Ternary alloy on the square lattice: how to share the energy among clusters

The infinite square lattice consists of the integer points (x, y), with metric R² = x² + y². Each site holds an atom X, Y or Z. An X or Y has the energy −μ, and a pair of them has V, labelled by its symmetry class and species. Z has no energy.

class | R² | example | pairs per site
1 | 1 | (0,0) to (1,0) | 2

Bound the ground-state energy per site, E₀, for (V₁_XX, V₁_YY, V₁_XY, μ_X, μ_Y) = (4, 3, 2, 5, 4), (4, 2, −1, 1, 2) and (10, 5, 2, 7, 7).

With θ and P the fractions of sites and of ordered pairs that hold those species, the energy per site is E = 2V₁_XX P₁_XX + 2V₁_YY P₁_YY + 4V₁_XY P₁_XY − μ_X θ_X − μ_Y θ_Y. If a cluster's energy ε averages to E over its symmetry images, then E₀ ≥ min ε. Equal shares divide each coefficient by the number of such terms in the cluster. Optimized shares, from a linear program, move weight between terms that are congruent under the lattice's symmetries. Consistent marginals also allow differences of congruent products that are not in H, which average to zero too. Every bound is checked exactly on all states. The clusters need not be nested, and a site's letter also stands for its value.

sites | cluster | terms in θ_X, θ_Y, P₁_XX, P₁_YY, P₁_XY | states up to symmetry
4 | a (0,0), b (1,0), c (0,1), d (1,1) | 4, 4, 4, 4, 8 | 21
5 | a (0,−1), b (−1,0), c (0,0), d (1,0), e (0,1) | 5, 5, 4, 4, 8 | 63
6 | a (0,0), b (1,0), c (2,0), d (0,1), e (1,1), f (2,1) | 6, 6, 7, 7, 14 | 216
8 | a (0,0), b (1,0), c (2,0), d (0,1), e (2,1), f (0,2), g (1,2), k (2,2) | 8, 8, 8, 8, 16 | 954

The 4-site cluster can be checked by hand. The table below lists its states up to symmetry, with their sums of the terms in θ_X, θ_Y, P₁_XX, P₁_YY, P₁_XY, and their energies.
For (4, 3, 2, 5, 4), equal shares for (θ_X, θ_Y, P₁_XX, P₁_YY, P₁_XY) are (−5/4, −1, 2, 3/2, 1), which gives ε₁ ≥ −5/2.
For (4, 2, −1, 1, 2), equal shares are (−1/4, −1/2, 2, 1, −1/2), which gives ε₂ ≥ −7/2.
For (10, 5, 2, 7, 7), equal shares are (−7/4, −7/4, 5, 5/2, 1), which gives ε₃ ≥ −7/2.

abcd | sums of its terms | 4ε₁ | 4ε₂ | 4ε₃
ZZZZ | 0, 0, 0, 0, 0 | 0 | 0 | 0
ZZZX | 1, 0, 0, 0, 0 | −5 | −1 | −7
ZZZY | 0, 1, 0, 0, 0 | −4 | −2 | −7
ZZXX | 2, 0, 1, 0, 0 | −2 | 6 | 6
ZZXY | 1, 1, 0, 0, 1 | −5 | −5 | −10
ZZYY | 0, 2, 0, 1, 0 | −2 | 0 | −4
ZXXZ | 2, 0, 0, 0, 0 | −10 | −2 | −14
ZXXX | 3, 0, 2, 0, 0 | 1 | 13 | 19
ZXXY | 2, 1, 0, 0, 2 | −6 | −8 | −13
ZXYZ | 1, 1, 0, 0, 0 | −9 | −3 | −14
ZXYX | 2, 1, 1, 0, 1 | −2 | 2 | 3
ZXYY | 1, 2, 0, 1, 1 | −3 | −3 | −7
ZYYZ | 0, 2, 0, 0, 0 | −8 | −4 | −14
ZYYX | 1, 2, 0, 0, 2 | −5 | −9 | −13
ZYYY | 0, 3, 0, 2, 0 | 0 | 2 | −1
XXXX | 4, 0, 4, 0, 0 | 12 | 28 | 52
XXXY | 3, 1, 2, 0, 2 | 5 | 7 | 20
XXYY | 2, 2, 1, 1, 2 | 4 | 2 | 10
XYYX | 2, 2, 0, 0, 4 | −2 | −14 | −12
XYYY | 1, 3, 0, 2, 2 | 3 | −3 | 0
YYYY | 0, 4, 0, 4, 0 | 8 | 8 | 12

For (4, 3, 2, 5, 4), take species X where x + y ≡ 0 mod 2; otherwise species Z (2-site √2×√2 cell). Its moments (θ_X, θ_Y, P₁_XX, P₁_YY, P₁_XY) are (1/2, 0, 0, 0, 0), so E₀ ≤ −5/2. The table gives a lowest state of each cluster under equal shares, and its lower bounds. Gaps, in brackets, are relative to the ordering energy (a uniformly random configuration’s energy minus this one’s), −5/9 + 5/2 = 35/18. Consistent marginals gain nothing over optimized shares on these clusters. An entry “same” repeats the bound to its left.

sites | lowest state | equal | optimized
4 | ZXXZ | −5/2 | same
5 | XXZXX | −4 (77%) | −5/2
6 | ZXZXZX | −5/2 | same
8 | ZXZXXZXZ | −5/2 | same

So E₀ = −5/2. On 5 sites equal shares pick XXZXX, which, averaged over the cluster's symmetries, gives ⟨cˣ⟩ = 0 but ⟨aˣ⟩ = 1 (aˣ is 1 if a holds X, and otherwise 0), although these are congruent.

For (4, 2, −1, 1, 2), take species Y where x + y ≡ 0 mod 2; otherwise species X (2-site √2×√2 cell). Its moments are (1/2, 1/2, 0, 0, 1/2), so E₀ ≤ −7/2. Gaps, in brackets, are relative to the ordering energy, −1/9 + 7/2 = 61/18. Consistent marginals gain nothing over optimized shares on these clusters.

sites | lowest state | equal | optimized
4 | XYYX | −7/2 | same
5 | YYXYY | −19/5 (8.9%) | −7/2
6 | XYXYXY | −7/2 | same
8 | XYXYYXYX | −7/2 | same

So E₀ = −7/2. On 5 sites equal shares pick YYXYY, which gives ⟨aˣcʸ⟩ = 0 but ⟨aʸcˣ⟩ = 1.

For (10, 5, 2, 7, 7), take the structure found for (4, 3, 2, 5, 4). Its moments are (1/2, 0, 0, 0, 0), so E₀ ≤ −7/2. Gaps, in brackets, are relative to the ordering energy, −4/9 + 7/2 = 55/18. Consistent marginals gain nothing over optimized shares on these clusters.

sites | lowest state | equal | optimized
4 | ZXXZ | −7/2 | same
5 | XXZXX | −28/5 (69%) | −7/2
6 | XZXYXY | −149/42 (1.6%) | −7/2
8 | ZXZXXZXZ | −7/2 | same

So E₀ = −7/2.

The linear programs for the two largest clusters took 0.09 s on 6 sites and 0.3 s on 8 sites.